Ising model on the half-garnet lattice, with J₁, J₂ and Y

The infinite half-garnet lattice has sites (3,0,−2), (2,1,0), (−2,3,0), (0,2,1), (1,0,2), (0,−2,3), repeated with periods (4,4,4), (4,−4,4) and (−4,4,4), with metric R² = x² + y² + z². Each site has a spin σ = ±1, and H = Σ J σᵢσⱼ + Σ Y σᵢσⱼσₖσₗ, counting each pair once, with couplings labelled by symmetry class. Y acts on every image of the tetrahedron (2,1,0), (−2,3,0), (0,2,1), (1,0,2) (4 per site).

class | R² | example | pairs per site
1 | 6 | (2,1,0) to (0,2,1) | 2
2 | 20 | (2,1,0) to (−2,3,0) | 2

Bound the ground-state energy per site, E₀, for (J₁, J₂, Y) = (−4, 1, 1), (4, −1, −1) and (5, 2, 1).

With spatial averages C = ⟨σᵢσⱼ⟩ and U = ⟨σᵢσⱼσₖσₗ⟩, the energy per site is E = 2J₁C₁ + 2J₂C₂ + 4YU. An inequality that holds in every state of a small cluster can be averaged over all the cluster's symmetry images. That makes it a linear constraint on these moments in any configuration, periodic or not. Below, a, b, c, … are the values on a cluster's sites, in order, and brackets give the classes of their pairs. Each step adds a constraint that the last optimum violates, and minimizes E again. The steps were picked from a wider search, with the final certificate known.

For (−4, 1, 1), E = −8C₁ + 2C₂ + 4U. Term by term, E ≥ −14 at the moments (C₁, C₂, U) = (1, −1, −1).
On the triangle a (2,1,0), b (−2,3,0), c (0,2,1) [ac, bc in class 1; ab in 2], ⟨(a+b−c)²⟩ = 3 − 4C₁ + 2C₂ ≥ 1, as the sum is odd, so L₁ = 1 − 2C₁ + C₂ ≥ 0. It was −2 at the last optimum; now linear programming gives E ≥ −10 at (1, 1, −1).
On the tetrahedron a (2,1,0), b (−2,3,0), c (0,2,1), d (1,0,2), add these lines, whose means follow the arrows:
  −(ad + bc) → −2C₁
  abcd → U
Over 2⁴ states the least sum is −1, so L₂ = 1 − 2C₁ + U ≥ 0. It was −2; now E ≥ −6 at (0, −1, −1).
On the sites of L₂, add:
  cd → C₁
  ab → C₂
  abcd → U
Over 2⁴ states the least sum is −1, so L₃ = 1 + C₁ + C₂ + U ≥ 0. It was −1; now E ≥ −26/5 at (1/5, −3/5, −3/5).
On a (3,0,−2), b (4,2,−1), c (2,1,0), d (0,2,1), e (1,0,2), add:
  ae + bd → 2C₂
  abcd + abce + acde + bcde → 4U
Over 2⁵ states the least sum is −2, so L₄ = 1 + C₂ + 2U ≥ 0. It was −4/5; now E ≥ −14/3 at (1/3, −1/3, −1/3).
The certificate is E + 14/3 = (4/3)L₁ + (8/3)L₂ + (2/3)L₄, in which no term is negative. From above, a search of periodic cells suggests σ = −1 only where x + 2y + 2z ≡ 0, 2, 3, 7 mod 8 (12-site cell). Per cell 8 of 24 and 16 of 24 pairs are antiparallel, which matches the optimum, so E₀ = −14/3.
Relative to the ordering energy (a uniformly random configuration’s energy minus this one’s), 14/3, the gap went 200%, 114%, 29%, 11%, 0, and dropping one constraint reopens it to 29% (L₁), 114% (L₂) or 11% (L₄). For general couplings the multipliers are (4J₂ − J₁ − 4Y)/3 on L₁, (4Y − 2J₁ − 4J₂)/3 on L₂ and (J₁ + 2J₂ + 4Y)/3 on L₄. Varying Y alone, the proof holds for 1/2 ≤ Y ≤ 2. Below 1/2 the structure is beaten by σ = +1 everywhere, with moments (1, 1, 1).

For (4, −1, −1), E = 8C₁ − 2C₂ − 4U. With L₁ to L₄, E ≥ −14 at (−1, 1, 1).
On (2,1,0), (0,2,1), (1,0,2) [all pairs in class 1], (a+b+c)² ≥ 1 gives L₅ = 1 + 3C₁ ≥ 0. It was −2; now E ≥ −26/3 at (−1/3, 1, 1).
On the sites of L₂, add:
  cd → C₁
  −ab → −C₂
  −abcd → −U
Over 2⁴ states the least sum is −1, so L₆ = 1 + C₁ − C₂ − U ≥ 0. It was −4/3; now E ≥ −6 at (−1/3, −1/3, 1).
On the sites of L₄, add:
  ab + de → 2C₁
  −(abcd + abce + acde + bcde) → −4U
Over 2⁵ states the least sum is −2, so L₇ = 1 + C₁ − 2U ≥ 0. It was −4/3; now E ≥ −14/3 at (−1/3, 1/3, 1/3).
The certificate is E + 14/3 = (5/3)L₅ + 2L₆ + L₇. Take σ = −1 only where y ≡ 0, 1 mod 4 (6-site cell). Per cell 8 of 12 and 4 of 12 pairs are antiparallel, which matches the optimum, so E₀ = −14/3.
Relative to the ordering energy, 14/3, the gap went 200%, 86%, 29%, 0, and dropping one constraint reopens it to 71% (L₅), 29% (L₆) or 29% (L₇). As C₂ = 1/3 + (1/6)L₅ − L₆ + (1/2)L₇, any configuration within ε of E₀ has 1/3 − (1/2)ε ≤ C₂ ≤ 1/3 + (1/2)ε.

For (5, 2, 1), E = 10C₁ + 4C₂ + 4U. With L₁ to L₇, E ≥ −6 at (−1/3, −1, 1/3).
On the sites of L₁, (a+b+c)² ≥ 1 gives L₈ = 1 + 2C₁ + C₂ ≥ 0. It was −2/3, but (−1/3, −1/3, −1/3) still reaches −6.
On a (−2,−3,−4), b (−4,−2,−3), c (−3,−4,−2), d (−5,0,−2), e (−3,4,−2), f (−4,−6,−1), g (−4,2,−1), k (−2,−5,0), l (−6,1,0), m (2,1,0), o (−2,3,0), p (0,−6,1), r (0,2,1), s (−1,−4,2), t (1,0,2), u (−1,4,2), v (0,−2,3), w (−2,−3,4), add:
  6(bd + tv) + 5(ab + ac + ck + dl + gl + go + ks + mr + mt + or + sw + vw) + 4(bc + dg + rt + sv) + 3(cf + eg + ps + ru) + eo + fk + kp + ou → 104C₁
  4(bg + cd + rv + st) + 3(bf + de + pv + tu) + 2(ak + cs + eu + fp + gr + kw + lo + mo) → 44C₂
  be + df + pt + uv − 2(cg + rs) → 0, in a further class 4′, with R² = 38
  3(abcd + abcf + bdgl + degl + mrtu + mrtv + psvw + stvw) + 2(abck + dglo + ksvw + mort) + cfkp + cfks + ckps + egor + egou + eoru + fkps + goru → 40U
Over 2¹⁸ states the least sum is −52, so L₉ = 13 + 26C₁ + 11C₂ + 10U ≥ 0. It was −8/3; now E ≥ −46/9 at (−1/3, 1/9, −5/9).
On a cluster of 18 sites, optimized weights (not listed), checked on all 2¹⁸ states, give L₁₀ = 13 + 26C₁ + 10C₂ + 11U ≥ 0. It was −2/3; now E ≥ −314/63 at (−1/3, −13/63, −13/63).
The certificate is E + 314/63 = (2/63)L₅ + (4/21)L₉ + (4/21)L₁₀. Take σ = −1 only at (0,−2,−5), (3,0,−2), (−3,4,−2), (−6,1,0), (6,3,0), (0,2,1), (2,−1,4), (−2,5,4), with periods (0,8,0), (8,0,8), (8,0,−8) (24-site cell). Per cell 32 of 48 and 24 of 48 pairs are antiparallel, and the moments are (−1/3, 0, −1/3), so −314/63 ≤ E₀ ≤ −14/3. The gap, (4/21)·1 + (4/21)·(2/3) = 20/63, comes from L₉ = 1 and L₁₀ = 2/3. The search did not close it.
Relative to the ordering energy, 14/3, the gap went 29%, 29%, 9.5%, 6.8%, and dropping one constraint widens it to 7.1% (L₅), 8.4% (L₉) or 9.5% (L₁₀). The simpler choice of σ = −1 only where x + y + z ≡ 3 mod 4 (6-site cell) has moments (0, −1, 0), so the certificate's nonzero terms are L₅ = 1, L₉ = 2 and L₁₀ = 3, and it lies (2/63)·1 + (4/21)·2 + (4/21)·3 = 62/63 above the lower bound.

The searches whose results were kept took 2 s.